Consistent marginals for the spin-(½, 2) XYZ chain with a field along x

Each cell n ∈ ℤ has spins aₙ and bₙ of lengths ½ and 2 (ħ = 1), and

H = Σₙ [−aˣₙbˣₙ − bˣₙaˣₙ₊₁ − 0.25 (aʸₙbʸₙ + bʸₙaʸₙ₊₁) − 2 (aᶻₙbᶻₙ + bᶻₙaᶻₙ₊₁) − 1.5 (aˣₙ + bˣₙ)].

Bound the ground-state energy per cell, e, by requiring a cluster's density matrix to look translation invariant.

Gaps and percentages come from the printed, rounded numbers, unless stated otherwise.

On the consecutive sites a₁, b₁, a₂, b₂ (written a₁…b₂), sharing each term equally among its copies gives

K = −(1/2) (aˣ₁bˣ₁ + aˣ₂bˣ₂) − bˣ₁aˣ₂ − (1/8) (aʸ₁bʸ₁ + aʸ₂bʸ₂) − (1/4) bʸ₁aʸ₂ − aᶻ₁bᶻ₁ − aᶻ₂bᶻ₂ − 2 bᶻ₁aᶻ₂ − (3/4) (aˣ₁ + aˣ₂ + bˣ₁ + bˣ₂),

whose translates add up to H. The lowest of the 100 levels of K is −6.17273. So e ≥ −6.1728 (bounds are verified and rounded outwards). Averaged over translations, the true state has the same reduced density matrix (marginal) on a₁b₁ and a₂b₂, and minimizing ⟨K⟩ under that condition raises the bound to −6.0808. To see what matters, each row below requires one more operator to have the same mean on all its copies in the cluster. Each was picked for its gain and simplicity, from up to 13 tried at that step.

operator | copies' means in the previous optimal density matrix | e ≥ | part of the full gain so far | lost if only this row is dropped (from unrounded values)
(bˣₙ)² | 3.40, 3.84 | −6.1103 | 68% | 27%
aˣₙbˣₙ | 0.88, 0.79 | −6.08431 | 96% | 25%
aᶻₙbᶻₙ | 0.279, 0.264 | −6.0823 | 98% | 2%

The multipliers of these conditions add terms that cancel between translates. Rounded, they give the certificate

K′ = 0.25 aˣ₁bˣ₁ − 1.25 aˣ₂bˣ₂ − bˣ₁aˣ₂ − 0.125 aʸ₁bʸ₁ − 0.125 aʸ₂bʸ₂ − 0.25 bʸ₁aʸ₂ − 0.75 aᶻ₁bᶻ₁ − 1.25 aᶻ₂bᶻ₂ − 2 bᶻ₁aᶻ₂ − 0.75 aˣ₁ − 0.75 aˣ₂ − 0.75 bˣ₁ − 0.75 bˣ₂ − 0.25 (bˣ₁)² + 0.25 (bˣ₂)².

The lowest of the 100 levels of K′ is −6.08323. So e ≥ −6.0833. The last row's −6.0823 uses the multipliers before rounding, and the full −6.0808 uses all the conditions, in separate certificates.

On a₁…a₃, equal shares give −6.1312, and equal marginals on a₁b₁a₂ and a₂b₂a₃ give −6.0642.

operator | copies' means in the previous optimal density matrix | e ≥ | part of the full gain so far | lost if only this row is dropped (from unrounded values)
aʸₙbʸₙ | −0.185, −0.124 | −6.1227 | 13% | 1%
aˣₙ | 0.452, 0.412, 0.434 | −6.1025 | 43% | 42%
bʸₙaʸₙ₊₁ | −0.09, −0.19 | −6.0717 | 89% | 1%
aᶻₙbᶻₙ | 0.270, 0.258 | −6.0711 | 90% | 10%
bᶻₙaᶻₙ₊₁ | 0.253, 0.275 | −6.0644 | 99.7% | 10%

Rounded, the multipliers of these conditions give

K″ = −0.5 aˣ₁bˣ₁ − 0.5 aˣ₂bˣ₂ − 0.5 bˣ₁aˣ₂ − 0.5 bˣ₂aˣ₃ − 0.3 aʸ₁bʸ₁ + 0.05 aʸ₂bʸ₂ − 0.25 bʸ₂aʸ₃ − 0.4 aᶻ₁bᶻ₁ − 1.6 aᶻ₂bᶻ₂ − 1.6 bᶻ₁aᶻ₂ − 0.4 bᶻ₂aᶻ₃ + 0.7 aˣ₁ − 2.9 aˣ₂ + 0.7 aˣ₃ − 0.75 bˣ₁ − 0.75 bˣ₂.

The lowest of the 200 levels of K″ is −6.06483. So e ≥ −6.0649. The last row's −6.0644 uses the multipliers before rounding, and the full −6.0642 uses all the conditions, in separate certificates.

Matrix-product states of bond dimension χ give e ≤ −6.030 (χ = 2) and −6.034 (χ = 4 to 32). The best product state found has −5.789, so the correlation energy is about 0.245. The table's three lower bounds impose no condition, equal means for the terms of H, and equal marginals. The gap from the third to −6.034 is given relative to the correlation energy.

best cluster tried of each length | states | no condition | terms of H | marginals | gap | time
b₁a₂b₂ | 50 | −6.122 | −6.122 | −6.122 | 36% | 0.03 s
a₁…b₂ | 100 | −6.1728 | −6.0808 | −6.0808 | 19% | 0.1 s
a₁…a₃ | 200 | −6.1312 | −6.0643 | −6.0642 | 12% | 0.6 s

Hence −6.0642 ≤ e ≤ −6.034. The lower bound comes from the marginals on a₁…a₃, by a separate certificate that is not printed. On a₁…a₃, operators outside H close 0.3% of the gap left at −6.0643.

uncertified mean (a selection) | optimum on 4 spins | on 5 | trial state
aˣₙbˣₙ | 0.825 | 0.833 | 0.869
bˣₙaˣₙ₊₁ | 0.825 | 0.833 | 0.869
aʸₙbʸₙ | −0.120 | −0.118 | −0.119
bʸₙaʸₙ₊₁ | −0.120 | −0.118 | −0.119
aᶻₙbᶻₙ | 0.266 | 0.254 | 0.209
bᶻₙaᶻₙ₊₁ | 0.266 | 0.254 | 0.209
aˣₙ | 0.424 | 0.428 | 0.442
bˣₙ | 1.862 | 1.865 | 1.904

The optimum has entropy under 0.01 bits on a₁…b₂ but 0.53 on a₁b₁, a drop that no translation-invariant state can have. On a₁…a₃ the drop is 0.53 bits.

With coefficient g on O = aˣₙ + bˣₙ, equal marginals within a₁…a₃ and freshly optimized trial states with χ ≤ 16 give:

g | e ≥ | e ≤ | product state | gap | ⟨O⟩ at the optimum | in the trial state
−0.375 | −4.1683 | −4.1664 | −4.1221 | 4.3% | 0.696 | 0.684
−0.75 | −4.569 | −4.547 | −4.478 | 32% | 1.453 | 1.344
−1.5 | −6.0642 | −6.034 | −5.789 | 12% | 2.294 | 2.346
−2.25 | −7.8434 | −7.8335 | −7.6250 | 4.7% | 2.419 | 2.432
−3 | −9.6729 | −9.6686 | −9.5000 | 2.6% | 2.454 | 2.458